Rydberg blockade on an 18-site patch of the honeycomb lattice, at detuning Δ = 2

18 atoms sit on a triangular grid of spacing 1 (dots are empty):
 1   .   2   3   .   .
   4   5   .   6   .
 7   .   8   9   .   .
  10  11   .  12  13
 .   .  14  15   .  16
   .  17   .  18   .
A radius of 2.3 blockades 66 pairs. No such pair may be doubly excited. In units of half the Rabi frequency, H = −Σ σˣᵢ − Δk on the allowed configurations, where k counts excited atoms and Δ = 2. Bound the lowest energy E₀.

Bounds, including those on Hψ/ψ, ⟨k⟩ and the cliques' levels, are rounded outwards (lower ones down, upper ones up). Widths come from the printed bounds.

Keeping the blockade only inside the cliques {1,4,7}, {2,3,5,6,8,9}, {10,11,14,17}, {12,13,15,16,18} enlarges the space, which can only lower the energy. Each clique is then a superatom whose drive grows as √size, with lowest level −(2 + √(4 + 4×6))/2 > −3.646, −(2 + √(4 + 4×5))/2 > −3.45, −(2 + √(4 + 4×4))/2 > −3.237 and −(2 + √(4 + 4×3))/2 = −3, so E₀ ≥ −3.646 − 3.45 − 3.237 − 3 = −13.333.

Off-diagonal elements are ≤ 0, so E₀ ≥ min Hψ/ψ for any ψ > 0 (Barta). The N(k) configurations with k excitations leave at most F(k) atoms free to be excited. Take ψ = 0.75ᵏ. Then Hψ/ψ (last column) is lowest for an excited set that leaves the most free:
k | N | such a set | its free atoms | F | −k/0.75 − 2k − 0.75F ≥
0 | 1 | {} | {1…18} | 18 | −13.5
1 | 18 | {1} | {3,6,8…18} | 13 | −13.09
2 | 87 | {1,3} | {10…18} | 9 | −13.42
3 | 127 | {1,3,10} | {12,13,15,16,18} | 5 | −13.75
4 | 46 | {1,3,10,12} | {} | 0 | −13.34
So this ψ gives E₀ ≥ −13.75. From above, ψ = 1ᵏ weights the rows by N×1ᵏ ≈ 1, 18, 87, 127, 46. The unrounded weights give ⟨k⟩ ≥ 2.713, so E₀ ≤ −(2 + 2/1)⟨k⟩ ≤ −10.85.

Now let ψ be any function of k. Barta gives E₀ ≥ −13.52 if every ratio r(k) = ψ(k+1)/ψ(k) has F(k)r(k) ≤ 13.52 − 2k − k/r(k−1). Rounding each down:
  r(0) = 13.52/18 → 0.751
  r(1) = (13.52 − 2 − 1/0.751)/13 → 0.783
  r(2) = (13.52 − 4 − 2/0.783)/9 → 0.773
  r(3) = (13.52 − 6 − 3/0.773)/5 → 0.727
and finally 13.52 − 8 − 4/0.727 ≈ 0.018 ≥ 0. This is a tridiagonal eigenproblem with squared off-diagonals (k+1)F(k) = 18, 26, 27, 20. Rayleigh's upper bound replaces F(k) by its mean (k+1)N(k+1)/N(k), giving 18, 2²×87/18 ≈ 19.3, 3²×127/87 ≈ 13.1, 4²×46/127 ≈ 5.80.

Barta's and Rayleigh's bounds, each optimized separately, with parameters counted after symmetry and widths relative to the 3.6239 that driving provably gains below −8:
  ψ(k), from the two tridiagonal eigenvalues (4 parameters): [−13.5107, −10.9752], 70%
  a factor per excited atom (18 parameters): [−13.1204, −11.5110], 44%
  × a function of k (21 parameters): [−12.6287, −11.5245], 30%
  × a factor per free atom (37 parameters, 0.1 s): [−11.9107, −11.6137], 8.2%
  × pair factors at distance 2 in the blockade graph (91 parameters, 0.3 s): [−11.7974, −11.6173], 5.0%
  eigenvector (all 279 configurations): [−11.6240, −11.6239]

Eigenvectors also give E₀ ≥ −10.9077 at Δ = 1.75 and −12.3725 at 2.25. By concavity in Δ, the ground state's ⟨k⟩ lies between 4(11.6239 − 10.9077) = 2.8648 and 4(12.3725 − 11.6239) = 2.9944.